Thermal magnetization of the spin-½ transverse-field Ising antiferromagnet on the CdSO₄ net at T = 5

The infinite CdSO₄ net has sites A and B in each cell (x,y,z). The bonds are A–A(0,1,0), A–B, A–B(0,0,−1), B–B(1,0,0) and their translates, where a bare letter means cell 0. Each site has Pauli matrices X, Y, Z, and H is the sum of XᵢXⱼ over bonds and −2 Zᵢ over sites. Bound ⟨Z₁⟩, where spin 1 is on A, in any equilibrium state at temperature T = 5 that has all of H's symmetries.

Bounds are rounded outwards (lower ones down, upper ones up), unless marked "about". Gaps come from the printed numbers.

In equilibrium no local operator a can lower the free energy, which gives the energy–entropy balance ⟨a†[H,a]⟩/T ≥ ⟨a†a⟩ ln(⟨a†a⟩/⟨aa†⟩). The right side is convex, and so at least its tangent (1 + t)⟨a†a⟩ − c⟨aa†⟩ whenever c ≥ eᵗ.

Number the nearby sites 2 = A(0,1,0), 3 = A(0,−1,0), 4 = B, 5 = B(0,0,−1), 6 = A(0,2,0), 7 = B(0,1,0), 8 = B(0,1,−1). Then [H, X₁] = −4iY₁ and [H, Z₁] = −2iY₁X₂ − 2iY₁X₃ − 2iY₁X₄ − 2iY₁X₅, and so on. Symmetry, with complex conjugation, reduces the averages needed below to m₁ = ⟨Z₁⟩, m₂ = ⟨X₁X₂⟩ and m₃ = ⟨X₁X₄⟩. Each inequality is scaled to whole numbers.

For a lower bound:
a = X₂ + iY₂ has ⟨a†a⟩ = 2 − 2m₁, ⟨aa†⟩ = 2 + 2m₁ and ⟨a†[H,a]⟩ = −8 + 8m₁ − 4m₂ − 4m₃, and with t = 0, c = 1 gives −2 + 7m₁ − m₂ − m₃ ≥ 0.
As no m exceeds 1 in size, m₁ ≥ 0.

For an upper bound:
a = X₂ − iY₂ has ⟨a†a⟩ = 2 + 2m₁, ⟨aa†⟩ = 2 − 2m₁ and ⟨a†[H,a]⟩ = 8 + 8m₁ − 4m₂ − 4m₃, and with t = 3/2, c = 9/2 gives 14 − 31m₁ − 2m₂ − 2m₃ ≥ 0.
As no m exceeds 1 in size, m₁ ≤ 18/31, about 0.581.

Imposing this for every a on k connected sites, at 12 equally spaced t up to ±1.375, with stationarity and positive density matrices on k + 1 sites, is a semidefinite program. Gaps are relative to the last interval's midpoint, 0.353.
k | shapes of k sites | unknown averages | m₁ ≥ | m₁ ≤ | gap | time
1 | 1 | 7 | 0.171 | 0.527 | 101% | 0.08 s
2 | 2 | 33 | 0.271 | 0.420 | 42% | 0.2 s
3 | 3 | 274 | 0.294 | 0.411 | 33% | 4 s

At k = 3, the range is [−0.956, 0.956] without the balance inequalities, [0.294, 0.805] with only the negative t, [0.231, 0.411] with only the positive t, and [0.291, 0.414] with four t up to ±1.125. Leaving out stationarity gives [0.284, 0.417]. At other temperatures, with the t spaced to suit, it is [0.095, 0.103] at T = 20, [0.178, 0.210] at T = 10, [0.401, 0.688] at T = 5/2 and [0.454, 0.901] at T = 5/4.